Weighted clusters for a compass-type model on the J₁–J₂ hyperoctagon lattice, K = (−1, −0.5)

Spins 1/2 with Pauli matrices σ = (X, Y, Z) sit on the infinite J₁–J₂ hyperoctagon lattice. Its 3D cell has four sites (A1 to A4), and A2(0,0,−1) is A2 shifted by (0,0,−1) cells. Each cell's 18 bonds form two symmetry classes:
class 1, K₁ = −1: x-bonds A1–A2(0,0,−1), A1–A3, A1–A4(0,1,0), A2–A3, A2–A4(−1,0,0), A3–A4 (first neighbours, making a connected net)
class 2, K₂ = −0.5: y-bonds A1–A2, A1–A2(1,1,0), A1–A3(0,1,0), A1–A3(0,0,−1), A1–A4, A1–A4(−1,0,−1), A2–A3(−1,0,0), A2–A3(0,0,1), A2–A4, A2–A4(0,1,1), A3–A4(−1,0,0), A3–A4(0,1,0) (second neighbours, making separate nets)
H = Σ K σᵞᵢσᵞⱼ counts each bond once. Here γ is the bond's own axis. Bound the ground-state energy per site, e.

Bounds are rounded outwards (lower ones down, upper ones up). Unless stated otherwise, gaps and percentages come from the printed numbers.

Let k₁, k₂ be the means of ⟨σᵞσᵞ⟩ over each class. Then e = −1.5 k₁ − 1.5 k₂. A site's half of its bonds splits by axis into anticommuting sums, with norms (1.5, 1.5) at A1. Their squares add, so e ≥ −√(1.5² + 1.5²) ≥ −2.1214.

Any state bounds e from above. These repeat a unit along the given cell vectors, perhaps with commuting or disjoint gates on top, so that interval arithmetic can evaluate them on the infinite lattice.
optimized unit | repeated by | e ≤
four unentangled spins | (1,0,0) (0,1,0) (0,0,1) | −1.5 + 10⁻⁶
four spins with 18 commuting gates exp(−iθSᶻSᶻ), one a bond, in local axes | (1,0,0) (0,1,0) (0,0,1) | −1.5668
one 16-site cluster | (1,1,2) (1,−1,0) (0,1,−1) | −1.5917
one 16-site cluster joined by four 4-site gates | (1,1,2) (1,−1,0) (0,1,−1) | −1.6299

For Anderson's cluster bound, spread one cell's total couplings, −6 for k₁ and −6 for k₂, over the matching terms in a cluster, to make an operator W. Averaged over its symmetry copies, ⟨W⟩ = 4e in the ground state, so e ≥ λ/4 for its lowest eigenvalue λ. The weights can be tuned, and other terms added with weights that cancel over equivalent places, since neither changes that average. These are six of 50 clusters tried with tuned weights, each the best trade-off of bound and simplicity in its size range, except IV, picked as a weaker contrast:
I, a tetrahedron with one of its 18 neighbours: A1, A2, A3, A4, A1(0,−1,0)
II, a tetrahedron with three of its 18 neighbours: A1, A2, A3, A4, A1(0,−1,0), A2(1,0,0), A1(0,0,1)
III, a tetrahedron with five of its 18 neighbours: A1, A2, A3, A4, A1(0,−1,0), A2(1,0,0), A1(0,0,1), A4(−1,0,0), A2(0,0,−1)
IV, a class-2 triangle with six of its 19 neighbours: A1, A2, A4, A1(0,−1,0), A1(0,0,1), A2(1,0,0), A2(0,0,−1), A4(−1,0,0), A4(0,1,0)
V, a tetrahedron with seven of its 18 neighbours: A1, A2, A3, A4, A1(0,−1,0), A2(1,0,0), A1(0,0,1), A4(−1,0,0), A2(0,0,−1), A4(0,1,0), A1(−1,−1,0)
VI, a class-1 bond with its twelve neighbours: A1, A2(0,0,−1), A3, A3(0,0,−1), A4(0,1,0), A4(−1,0,−1), A4, A3(0,1,0), A4(0,0,−1), A3(−1,0,−1), A2, A1(0,0,−1), A2(1,1,0), A1(−1,−1,−1)

The table has certified lower bounds on e, with the number of free weights in brackets. The gap is from a row's best bound to the best trial state's energy, relative to that energy's magnitude, 1.6299.
cluster | sites | bonds by class | equal weights | tuned weights | added pair terms | added four-site terms | gap | seconds
I | 5 | 4+4 | −1.9200 | −1.8938 (6) | −1.8219 (18) | −1.8172 (42) | 11% | 0.2
II | 7 | 6+7 | −1.8093 | −1.7836 (11) | −1.7720 (45) | not run | 8.7% | 0.9
III | 9 | 8+10 | −1.7774 | −1.7385 (16) | −1.7142 (87) | not run | 5.2% | 24
IV | 9 | 6+6 | −1.9932 | −1.9473 (1) | −1.7946 (3) | −1.7916 (6) | 9.9% | 0.6
V | 11 | 10+13 | −1.7650 | −1.7083 (21) | −1.6858 (132)* | not run | 3.4% | 44
VI | 14 | 13+18 | −1.7464 | −1.6777 (7) | −1.6650 (45) | not run | 2.2% | 63
A * marks a search that stopped early. On VI, tuned weights close 59% of the gap from −1.7464 and added pair terms 11%. The 7 sites of II beat the 9 of IV by 0.0196.

Number the sites of VI from 1 to 14. Each row's terms share its weight evenly.
for | terms | equal weight | mean in a ground state of that W | tuned weight
k₁ | 1–2 | −6/13 | 0.328 | −1.3
k₁ | 1–3, 1–5, 2–4, 2–6 | −24/13 | 0.428 | −2.9
k₁ | 3–7, 4–9, 5–8, 6–10 | −24/13 | 0.543 | −0.9
k₁ | 3–11, 4–12, 5–13, 6–14 | −24/13 | 0.543 | −0.9
k₂ | 1–4, 1–6, 2–3, 2–5 | −4/3 | 0.607 | −2.7
k₂ | 1–7, 1–8, 2–9, 2–10 | −4/3 | 0.699 | −1.5
k₂ | 1–11, 1–13, 2–12, 2–14 | −4/3 | 0.699 | −1.5
k₂ | 3–5, 4–6 | −2/3 | 0.567 | −0.6
k₂ | 7–11, 8–13, 9–12, 10–14 | −4/3 | 0.741 | 0.3
Equal weights let k₁ be 0.328 on 1–2 but 0.543 on the equivalent 3–7. Tuning gives these two terms the weights −1.3 and −0.23, and both means become 0.494 in a mixture of the tuned W's lowest states. With these rounded weights, interval Cholesky factorization proves W ≥ −6.7112, so e ≥ −1.6778. The table's −1.6777 comes from a separate certificate, with the weights tuned to seven decimals.

That optimum still tells apart operators that the lattice makes equivalent. Added terms equalize the sets (a), (b) and (c) in turn, each the best of up to four tried, using ten of the 38 further free weights.
set | added terms | mean just before its turn | weight
(a) | Z₁Z₄, Z₁Z₆, Z₂Z₃, Z₂Z₅ | −0.114 | −0.62
(a) | Z₁Z₇, Z₁Z₈, Z₂Z₉, Z₂Z₁₀ | −0.073 | 0.09
(a) | Z₁Z₁₁, Z₁Z₁₃, Z₂Z₁₂, Z₂Z₁₄ | −0.073 | −0.17
(a) | Z₃Z₅, Z₄Z₆ | −0.145 | 0.12
(a) | Z₇Z₁₁, Z₉Z₁₂, Z₈Z₁₃, Z₁₀Z₁₄ | −0.059 | 0.58
(b) | X₁X₉, X₁X₁₀, X₂X₇, X₂X₈ | 0.363 | −0.2
(b) | X₃X₆, X₄X₅ | 0.395 | 0.11
(b) | X₅X₁₁, X₆X₁₂, X₃X₁₃, X₄X₁₄ | 0.400 | 0.09
(c) | X₁X₄, X₁X₆, X₂X₃, X₂X₅ | 0.392 | −0.24
(c) | X₁X₇, X₁X₈, X₂X₉, X₂X₁₀ | 0.399 | −0.15
(c) | X₁X₁₁, X₁X₁₃, X₂X₁₂, X₂X₁₄ | 0.390 | −0.54
(c) | X₃X₅, X₄X₆ | 0.401 | 0.36
(c) | X₇X₁₁, X₉X₁₂, X₈X₁₃, X₁₀X₁₄ | 0.425 | 0.57
The nine earlier weights are now −1.27, −3.16, −0.8, −0.77, −3.37, −1.57, −1.62, −0.26, 0.82. With this rounding, W ≥ −6.6708, so e ≥ −1.6677, a gain of 0.0101. With unrounded weights, the three steps bring 49%, 11% and 40% of the gain. The table's −1.6650 comes from a separate certificate, with all 45 free weights tuned to seven decimals.

The best lower bound is the table's entry for VI with added pair terms, whose certificate isn't printed. So −1.6650 ≤ e ≤ −1.6299, which is 0.1299 to 0.1650 below the unentangled state's −1.5. Diagonalizing 16 sites with periods (1,1,2) (1,−1,0) (0,1,−1) gives an uncertified −1.6563.
uncertified mean | optimum of cluster VI | best trial state | difference × coefficient in e
k₁ | 0.4614 | 0.1805 | 0.4214
k₂ | 0.6485 | 0.9061 | −0.3864
The last column adds up to 0.0350, which differs from cluster VI's gap of 0.0351 owing to rounding.

Retuning cluster V, without added terms, at other values of K₂ gives these bounds, beside its uncertified means:
K₂ | e ≥ | k₁ | k₂
−1.1 | −3.3599 | 0.09 | 0.98
−0.9 | −2.7756 | 0.11 | 0.97
−0.7 | −2.2053 | 0.17 | 0.93
−0.3 | −1.5438 | 0.96 | 0.12
−0.1 | −1.5039 | 1.00 | 0.03
0.3 | −1.5350 | 0.97 | −0.08
Used as a trial state at another K₂, the original ground state has energy e + (3k₂)(K₂ + 0.5), which can't be below that row's bound. Since e ≤ −1.6299, K₂ = −0.3 gives k₂ ≥ (−1.5438 + 1.6299)/0.6 ≥ 0.143 and K₂ = −0.9 gives k₂ ≤ (−2.7756 + 1.6299)/(−1.2) ≤ 0.955.